Kambe's coupling scheme for a Heisenberg magnet on a graph of seven sites and 14 bonds

Site i has spin sᵢ and spin vector Sᵢ (ħ = 1). Find the lowest eigenvalue E₀, and the fields h at which the magnetization jumps when −hΣᵢ Sᵢᶻ is added, for
  (a) H = 4S₁·S₂ + S₁·S₃ + S₁·S₄ + S₁·S₅ + S₁·S₆ + S₁·S₇ + S₂·S₃ + S₂·S₄ + S₂·S₅ + S₂·S₆ + S₂·S₇ + 2S₃·S₅ + 2S₄·S₅ + S₆·S₇, with spin 1/2 on sites 1, 2, 6 and 7; 3/2 on sites 3, 4 and 5
  (b) H = 3S₁·S₂ + S₁·S₃ + S₁·S₄ + S₁·S₅ + S₁·S₆ + S₁·S₇ + S₂·S₃ + S₂·S₄ + S₂·S₅ + S₂·S₆ + S₂·S₇ + 3S₃·S₅ + 3S₄·S₅ + 6S₆·S₇, with all spins 1
  (c) H = −2S₁·S₂ + 2S₁·S₃ + 2S₁·S₄ + 2S₁·S₅ + 2S₁·S₆ + 2S₁·S₇ + 2S₂·S₃ + 2S₂·S₄ + 2S₂·S₅ + 2S₂·S₆ + 2S₂·S₇ − 2S₃·S₅ − 2S₄·S₅ + 3S₆·S₇, with spin 3/2 on sites 1 and 2; 1 on sites 3, 4, 5, 6 and 7

(a) Let A = S₁ + S₂, B = S₃ + S₄, C = B + S₅, D = S₆ + S₇, F = C + D, S = A + F. Then
  H = 4S₁·S₂ + 2B·S₅ + S₆·S₇ + A·F = (3/2)A² − B² + C² + (1/2)D² − (1/2)F² + (1/2)S² − 15/2.
These squares commute, a group of spin p has the square p(p + 1), and only the triangle rule ties their spins. For each spin of each group, keep the least sum of the terms within it, with the spins of its two parts that reach it:
  For A, spin 0 gives 0; 1 gives 3
  For B, spin 0 gives 0; 1 gives −2; 2 gives −6; 3 gives −12
  For C, spin 1/2 from (2, 3/2) gives −6 + 3/4 = −21/4; 3/2 from (3, 3/2) gives −12 + 15/4 = −33/4; 5/2 from (3, 3/2) gives −12 + 35/4 = −13/4; 7/2 from (3, 3/2) gives −12 + 63/4 = 15/4; 9/2 from (3, 3/2) gives −12 + 99/4 = 51/4
  For D, spin 0 gives 0; 1 gives 1
  For F, spin 1/2 from (3/2, 1) gives −33/4 + 1 − 3/8 = −61/8; 3/2 from (3/2, 0) gives −33/4 − 15/8 = −81/8; 5/2 from (3/2, 1) gives −33/4 + 1 − 35/8 = −93/8; 7/2 from (5/2, 1) gives −13/4 + 1 − 63/8 = −81/8; 9/2 from (7/2, 1) gives 15/4 + 1 − 99/8 = −61/8; 11/2 from (9/2, 1) gives 51/4 + 1 − 143/8 = −33/8
  For S, spin 1/2 from (0, 1/2) gives −61/8 + 3/8 = −29/4; 3/2 from (0, 3/2) gives −81/8 + 15/8 = −33/4; 5/2 from (0, 5/2) gives −93/8 + 35/8 = −29/4; 7/2 from (0, 7/2) gives −81/8 + 63/8 = −9/4; 9/2 from (0, 9/2) gives −61/8 + 99/8 = 19/4; 11/2 from (1, 9/2) gives 3 − 61/8 + 143/8 = 53/4; 13/2 from (1, 11/2) gives 3 − 33/8 + 195/8 = 93/4

So E₀ = −33/4 − 15/2 = −63/4, at total spin 3/2. Minimizing each square separately would give −145/4, 130% too low. The slopes of the lower convex hull of the last line are the fields: the magnetization jumps to 5/2 at h = 1, to 7/2 at h = 5, to 9/2 at h = 7, to 11/2 at h = 17/2 and to 13/2 at h = 10.

(b) With the same groups,
  H = 3S₁·S₂ + 3B·S₅ + 6S₆·S₇ + A·F = A² − (3/2)B² + (3/2)C² + 3D² − (1/2)F² + (1/2)S² − 21.
The least partial sums are
  For A, spin 0 gives 0; 1 gives 2; 2 gives 6
  For B, spin 0 gives 0; 1 gives −3; 2 gives −9
  For C, spin 0 from (1, 1) gives −3; 1 from (2, 1) gives −9 + 3 = −6; 2 from (2, 1) gives −9 + 9 = 0; 3 from (2, 1) gives −9 + 18 = 9
  For D, spin 0 gives 0; 1 gives 6; 2 gives 18
  For F, spin 0 from (0, 0) gives −3; 1 from (1, 0) gives −6 − 1 = −7; 2 from (1, 1) gives −6 + 6 − 3 = −3; 3 from (2, 1) gives 6 − 6 = 0; 4 from (3, 1) gives 9 + 6 − 10 = 5; 5 from (3, 2) gives 9 + 18 − 15 = 12
  For S, spin 0 from (1, 1) gives 2 − 7 = −5; 1 from (0, 1) gives −7 + 1 = −6; 2 from (1, 1) gives 2 − 7 + 3 = −2; 3 from (1, 2) gives 2 − 3 + 6 = 5; 4 from (1, 3) gives 2 + 10 = 12; 5 from (2, 3) gives 6 + 15 = 21; 6 from (2, 4) gives 6 + 5 + 21 = 32; 7 from (2, 5) gives 6 + 12 + 28 = 46

So E₀ = −6 − 21 = −27, at total spin 1. Minimizing each square separately would give −45, 67% too low. The magnetization jumps to 2 at h = 4, to 4 at h = 7, to 5 at h = 9, to 6 at h = 11 and to 7 at h = 14.

(c) With the same groups,
  H = −2S₁·S₂ − 2B·S₅ + 3S₆·S₇ + 2A·F = −2A² + B² − C² + (3/2)D² − F² + S² + 7/2.
The least partial sums are
  For A, spin 0 gives 0; 1 gives −4; 2 gives −12; 3 gives −24
  For B, spin 0 gives 0; 1 gives 2; 2 gives 6
  For C, spin 0 from (1, 1) gives 2; 1 from (0, 1) gives −2; 2 from (1, 1) gives 2 − 6 = −4; 3 from (2, 1) gives 6 − 12 = −6
  For D, spin 0 gives 0; 1 gives 3; 2 gives 9
  For F, spin 0 from (1, 1) gives −2 + 3 = 1; 1 from (1, 0) gives −2 − 2 = −4; 2 from (2, 0) gives −4 − 6 = −10; 3 from (3, 0) gives −6 − 12 = −18; 4 from (3, 1) gives −6 + 3 − 20 = −23; 5 from (3, 2) gives −6 + 9 − 30 = −27
  For S, spin 0 from (3, 3) gives −24 − 18 = −42; 1 from (3, 4) gives −24 − 23 + 2 = −45; 2 from (3, 5) gives −24 − 27 + 6 = −45; 3 from (3, 5) gives −24 − 27 + 12 = −39; 4 from (3, 5) gives −24 − 27 + 20 = −31; 5 from (3, 5) gives −24 − 27 + 30 = −21; 6 from (3, 5) gives −24 − 27 + 42 = −9; 7 from (3, 5) gives −24 − 27 + 56 = 5; 8 from (3, 5) gives −24 − 27 + 72 = 21

So E₀ = −45 + 7/2 = −83/2, at total spin 1 or 2. Minimizing each square separately would give −125/2, 51% too low. The magnetization jumps to 3 at h = 6, to 4 at h = 8, to 5 at h = 10, to 6 at h = 12, to 7 at h = 14 and to 8 at h = 16.